Error bounds on the double occupancy of H in hydrogen sulfide

Hydrogen sulfide, H₂S, lies in the yz plane, with z pointing from S along the bisector of its two equal bonds. It has S–H = 1.35 Å and ∠HSH = 92°. Ĥ is the Coulomb Hamiltonian of 8 electrons (10 more are frozen) in 6 orbitals: 4a₁² 2b₂² 5a₁² 2b₁² of Hartree–Fock (RHF) in cc-pVDZ, and the 2 virtual combinations closest to the STO-3G space. Its rounded integrals define a finite-basis problem, not the continuum one. Energies are in mEh, with totals counted from E(RHF) = −398.694 Eh. The Fock levels are 4a₁ −976 (73% on S), 2b₂ −581 (52% on H), 5a₁ −495 (79% on S), 2b₁ −380 (100% on S), 3b₂ 370 (52% on S) and 6a₁ 446 (52% on H). Percentages are uncertified weights of orbitals on sets of like atoms and, below, of vectors in excitations i → a of the RHF determinant (only the largest are listed).

ψ is the lowest of 37 ¹A₁ states (in C₂v), and A is the double occupancy of H, n↑n↓ in its atomic 1s orbital, averaged over the 2 such atoms. Operators are projected on these states. Atomic orbitals are the valence STO-3G functions, projected on the active orbitals and Löwdin-orthogonalized. Enclose ⟨A⟩ in ψ from the means E, a and standard deviations σ, Δ of Ĥ, A in trial states φ: Ritz vectors in the Hartree–Fock determinant's Krylov spaces. A sharp floor under the second level may be used. Bounds are rounded outwards. Widths are taken from the printed bounds; other table entries, intermediate steps and diagnostics use unrounded values.

As an exception, ratios quoted in the text come from the printed numbers. Bounds on sin θ and the margin after ± are rounded up, and the worst-case cos θ down.

On the ¹A₁ states, verified factorizations give A₋ = 0 ≤ A ≤ A₊ = 1. The determinant's Δ² = 0.305² is 33% 2b₂ → 3b₂, 19% 4a₁ → 6a₁ and 15% 5a₁ → 6a₁, and its σ² = 216² is 22% 2b₂ 5a₁ → 3b₂ 6a₁, 19% 2b₂² → 3b₂² and 13% 4a₁ 2b₂ → 3b₂ 6a₁. The second ¹A₁ level (63% 5a₁ → 6a₁), rounded down, is β = 550. A verified Cholesky factorization of Ĥ − β plus a rank-one term proves that only ψ lies below it (this step needs the whole matrix, and is not timed below).

Write ψ = φ cos θ + χ sin θ, with χ ⊥ φ. Any admixture of levels above β adds to the spread of φ's energy, so (Temple, Eckart) tan θ ≤ σ/(β − E), which for Krylov 2 is 62.47/(550 + 31.6): at worst, sin θ = 0.107 and cos θ = 0.9942. If B ⪰ 0 has mean b in φ, Cauchy–Schwarz gives ⟨B⟩ ≥ ⟨ψ|B|φ⟩²/b ≥ (b cos θ − Δ sin θ)²/b for a positive bracket (Weinhold). Here a = 0.204 and Δ = 0.2788. For B = A the bracket is 0.204×0.9942 − 0.2788×0.107 = 0.173, so ⟨A⟩ ≥ 0.173²/0.204 ≈ 0.14. For B = 1 − A the bracket is 0.796×0.9942 − 0.2788×0.107 = 0.762, so ⟨A⟩ ≤ 1 − 0.762²/0.796 ≈ 0.28. Without Δ, the bound a ± (A₊ − A₋) sin θ = 0.204 ± 0.107 is 1.5 times as wide.

The same steps for each trial state, with the milliseconds taken to find it, give:
φ | dimension | ms | E | σ | a | Δ | sin θ ≤ | lower | upper
RHF | 1 | <0.1 | 0.0 | 216 | 0.248 | 0.305 | 0.366 | 0.05 | 0.54
Krylov 2 | 2 | 0.2 | −31.6 | 62.5 | 0.204 | 0.279 | 0.107 | 0.14 | 0.28
Krylov 4 | 4 | 0.3 | −33.7 | 7.13 | 0.200 | 0.279 | 0.0123 | 0.193 | 0.207
Krylov 6 | 6 | 0.4 | −33.8 | 1.58 | 0.2006 | 0.279 | 0.00272 | 0.1990 | 0.2022
Krylov 8 | 8 | 0.5 | −33.8 | 0.228 | 0.20072 | 0.279 | 0.000391 | 0.20050 | 0.20094
Krylov 12 | 12 | 0.7 | −33.8 | 0.00452 | 0.2006924 | 0.279 | 7.75×10⁻⁶ | 0.2006881 | 0.2006968

The RHF value, 0.24829949, is first excluded by Krylov 4, and Krylov 12 proves that correlation in this space lowers ⟨A⟩ by 0.0476026 to 0.0476114. The width at Krylov 12 is 0.018% of 0.0476, the distance from RHF's 0.2483 to the uncertified true 0.2007.

Diagonalization (uncertified) gives E₀ = −33.78 and ⟨A⟩ = 0.2006916, and locates the slack. For some of the trial states, the table compares the bound on sin θ that an exact E₀ would allow with the true value, and then shows what the error χ is made of and how much it changes ⟨A⟩:
φ | E − E₀ | Eckart's √((E − E₀)/(β − E₀)) | true sin θ | χ | unsigned cosine of χ and (A − a)φ | linear term, sin 2θ ⟨χ, Aφ⟩ | ⟨A⟩ − a
Krylov 2 | 2.2 | 0.062 | 0.038 | 80% doubles | 0.17 | −0.0037 | −0.0037
Krylov 4 | 0.043 | 0.0086 | 0.0072 | 73% singles | 0.18 | 0.00073 | 0.00073
Krylov 6 | 0.0018 | 0.0018 | 0.0013 | 75% singles | 0.14 | 0.00010 | 0.00010
Krylov 8 | 3.7×10⁻⁵ | 0.00026 | 0.00019 | 72% singles | 0.25 | −2.7×10⁻⁵ | −2.7×10⁻⁵

At Krylov 4, the bound on sin θ is 1.7 times the truth: it allows for an error only 584 above E₀, while the root-mean-square excitation is 986.

With Krylov 12's sin θ ≤ 7.75×10⁻⁶, other observables are bounded too:
observable | range | RHF | a | Δ | lower | upper
S–H spin correlation, the scalar product of the valence spins on the two atoms, averaged over the 2 such bonds | [−1, 0] | −0.3741 | −0.458156 | 0.369 | −0.458162 | −0.458150
dipole moment μ_z, Σqz over all charges q, about the centre of nuclear charge (in D) | [−14.9, 9.9] | 1.2965 | 1.21589 | 3.95 | 1.21583 | 1.21596

Varying S–H, with new orbitals, Krylov 12 gives:
S–H | β − E | σ | sin θ ≤ | range | a | Δ | lower | upper
1.20 Å | 712 | 0.00342 | 4.81×10⁻⁶ | [0, 1] | 0.2130393 | 0.286 | 0.2130365 | 0.2130421
1.35 Å | 584 | 0.00452 | 7.75×10⁻⁶ | [0, 1] | 0.2006924 | 0.279 | 0.2006881 | 0.2006968
1.60 Å | 422 | 0.0109 | 2.59×10⁻⁵ | [0, 1] | 0.179356 | 0.266 | 0.179342 | 0.179370
1.80 Å | 326 | 0.0288 | 8.84×10⁻⁵ | [0, 1] | 0.160180 | 0.253 | 0.160135 | 0.160225
2.20 Å | 198 | 0.112 | 0.000564 | [0, 1] | 0.11622 | 0.221 | 0.11597 | 0.11648

So ⟨A⟩ falls at each step from 1.20 Å to 2.20 Å.